The saturation field of the Kondo lattice model on the square lattice

Spin-½ electrons move on an infinite two-dimensional lattice. Each site i also has a localized spin ½, labelled i′. The bond vectors, in the lattice basis, are (1,0), (0,1). Each site has four bonds.

  H = −Σ_bonds t T_ij + Σ_sites J_K S_i·S_i′,

with T_ij = Σ_σ (c†_iσ c_jσ + h.c.) and S_i the spin at i. Here t = 1 and J_K = 1. There is n = 1 electron per site. A field adds −ω times the total Sᶻ. What is the least ω = ω_c at which the state with all spins up is a ground state?

Bounds are rounded outwards (lower ones down, upper ones up), and Lanczos's values of Δ up. Percentages come from the printed bounds.

A lower bound on ω_c. The polarized state cannot hop, and is an eigenstate of H with energy 0.25 per site. If one flipped spin changes H by Δ, a dilute gas of them wins for ω < −Δ. Apply S⁻_i, summed over the cells R with phase exp(ik·R) at k = (π, π). Lanczos's recursion from this state has the diagonal elements −0.5, −0.5, −0.5, −0.5, −0.5 and squared couplings 16.25, 256/13, 1008/65, 5317/315. Two vectors give Δ = −0.5 − √(0 + 16.25) ≤ −4.5311, and further ones −6.4951, −7.2799 and −7.6923.
A larger basis has every configuration, up to translation, that H reaches in a few steps from a flip within one site. With 146 of them, the lowest Δ is about −1.000 at k = (0, 0), −3.296 at (0, π/2), −4.446 at (0, π), −4.381 at (π/3, π/3), −7.220 at (2π/3, 2π/3), −7.125 at (π, π/2) and −8.260 at (π, π). At k = (π, π) the proved bounds are:
steps | configurations | ω_c is at least
1 | 6 | 4.5311
2 | 14 | 6.5092
3 | 26 | 7.3330
4 | 42 | 7.7388
6 | 86 | 8.1052
9 | 182 | 8.3048
12 | 314 | 8.3841
The flip can also fall apart. A hole at k = (π, π) changes H by at most −4.2500, and a distant down electron at k = (0, 0) by at most −4.2500, so ω_c ≥ 8.5, which is better.

An upper bound. Spread the terms of one cell of H − ωSᶻ over equivalent places in a cluster operator h. The whole is then a positive sum of symmetric copies of h, so if all spins up is lowest in each, it is an exact ground state. The table has the least ω for which this was proved, with each type of term's total shared equally and with the shares optimized. Sites are named by position, so 10 is the site at (1,0).
row | sites | bonds | equal weights | optimized | excess over 8.5 | seconds
(a) | 00 01 | 1 | 8.516 | 8.516 | 0.19% | <0.1
(b) | 00 01 10 | 2 | 8.997 | 8.511 | 0.13% | 0.1
(c) | 00 01 10 11 | 4 | 8.508 | 8.508 | 0.094% | 0.6
(d) | 00 01 02 11 | 3 | 9.747 | 8.508 | 0.094% | 0.4

Row (a), with sites numbered from 1 as listed, has bonds 12. At ω = 8.52, take
  h = −2 T_12 + (S_1·S_1′ + S_2·S_2′)/2 − 8.52(Sᶻ_1 + Sᶻ_2)/2 − 8.52(Sᶻ_1′ + Sᶻ_2′)/2.
All spins up has −8.27. With Sᶻ lower by ½, 1, 3/2, … the lowest levels exceed that by about 0.005, 0.002, 3.88, 4.24, 8.14, 8.52, 12.79, 17.04. So ω_c ≤ 8.52. The table's 8.516 has a separate certificate, not shown, with less rounded coefficients.

Result: 8.5 ≤ ω_c ≤ 8.508. So no larger complex can lie more than 0.008 per flip below the best of the trial states. The upper bound comes from row (c), by a separate certificate that is not shown.